Band bottom of an orthorhombic array of quantum dots with space group Pbca

A particle in the infinite continuum has H = −∇²/(4π²) + V. The cell is spanned by perpendicular vectors of lengths 1, 1.25 and 1.5. With centres in fractional coordinates, V = −4 in cubes of side 0.28 (parallel to the axes) centred at (0.15, 0.15, 0.15), (0.15, 0.35, 0.65), (0.35, 0.65, 0.15), (0.35, 0.85, 0.65), (0.65, 0.15, 0.35), (0.65, 0.35, 0.85), (0.85, 0.65, 0.35) and (0.85, 0.85, 0.85); and V = 0 elsewhere. Bound its least energy E₀.

Bounds are rounded outwards (lower ones down, upper ones up), and each term in a sum's upper bound is rounded up. Percentage widths come from the printed numbers.

The cubes fill f = 8×0.28³/1.875 ≈ 0.093662 of the cell. So ⟨V⟩ ≈ −0.37465, its variance is σ² ≈ 1.3582, and −4 ≤ E₀ ≤ −0.374. Wave vectors are listed in the reciprocal basis, so exp(2πi G·r) is periodic for integers G = (h, j, l), and |G|² = h² + 0.64j² + (4/9)l². The ground state is periodic, and every wave but the constant has kinetic energy t = |G|² ≥ 4/9. Temple's bound fails, since 4/9 − 4 doesn't exceed ⟨V⟩. Capping all those t at 4/9 lowers H to 4/9 + V minus 4/9 times the projector on the constant. So E is a lower bound if 4/9 + V − E is positive, with harmonic mean at least 4/9. At E = −3.602 that mean is 1/(0.093662/(4/9 − 0.398) + 0.906338/(4/9 + 3.602)) ≈ 0.4463.

The Fourier coefficients are V(G) = V f F S, where F is the product of sin x/x at x = π × side × each Cartesian component of G, and S is the mean of exp(−2πi G·r) over the centres. Let w sum |V(G)|² over a set of equivalent G, so that by Parseval the w total σ². Among the first shells, it vanishes for (0, 0, 1), (0, 1, 0), (1, 0, 0), (0, 1, 1), (1, 0, 1) and (1, 1, 0). Off the constant, H ≥ t − 4, so by the Schur complement any E below −32/9 with Σ w/(t − 4 − E) ≤ ⟨V⟩ − E is a lower bound. Try E = −3.556, with F and w calculated from unrounded values:

G | count | t | F | S | w | w/(t − 0.444) ≤
(0, 0, 2) | 2 | 16/9 | 0.786 | −0.309 | 0.0166 | 0.0125
(1, 1, 1) | 8 | 469/225 | 0.760 | 0.203 | 0.02675 | 0.0164

The remaining 1.3149, or 97% of σ², has t ≥ 544/225 and adds at most 0.6662. The total, 0.6951, is under ⟨V⟩ − E ≥ 3.1813, so E₀ ≥ −3.556, which beats −3.602.

Now keep all waves below t = Λ, and write [g] for a function's matrix in them. Schur's bound subtracts ([V²] − [V]²)/(Λ − 4 − E) from [V]. Capping the kinetic energy at Λ replaces [V] by [1/(Λ + V − E)]⁻¹ − Λ + E, since a positive g is at least [1/g]⁻¹. Either way, E is a lower bound if t plus that matrix has no eigenvalue below E.

waves | Λ | Ritz (upper) | Schur | capped | width/(⟨V⟩ − E₀) | time
1 | 4/9 | −0.37 | −3.94 | −3.61 | 653% | 7 ms
15 | 1.64 | −0.37 | −3.17 | −2.60 | 449% | 11 ms
51 | 3.56 | −0.58 | −2.17 | −1.52 | 189% | 16 ms
151 | 7.20 | −0.75 | −1.24 | −1.06 | 62% | 55 ms
405 | 13.8 | −0.862 | −0.961 | −0.944 | 17% | 0.4 s
961 | 25.3 | −0.871 | −0.911 | −0.908 | 7.5% | 2.2 s

So −0.908 ≤ E₀ ≤ −0.871. The table's percentages take ⟨V⟩ − E₀ as 0.49635. From 151 waves on, the width falls about as Λ^−1.7. The Ritz state has kinetic energy 0.80, and 42% of its weight in the cubes, which fill 9.4%.

Second-order perturbation theory has Σw/t ≈ 0.0093 + 0.0128, plus at most 0.5439. Its energy, in [−0.941, −0.396], isn't placed on either side of E₀ by these bounds.

At other strengths:

V scaled by | ⟨V⟩ | capped, one wave | E₀ from 405 waves
−1 | 0.375 | 0.037 | [0.212, 0.227]
0.25 | −0.094 | −0.623 | [−0.1142, −0.1117]
1 | −0.375 | −3.602 | [−0.944, −0.862]
4 | −1.499 | −15.599 | [−10.9, −9.7]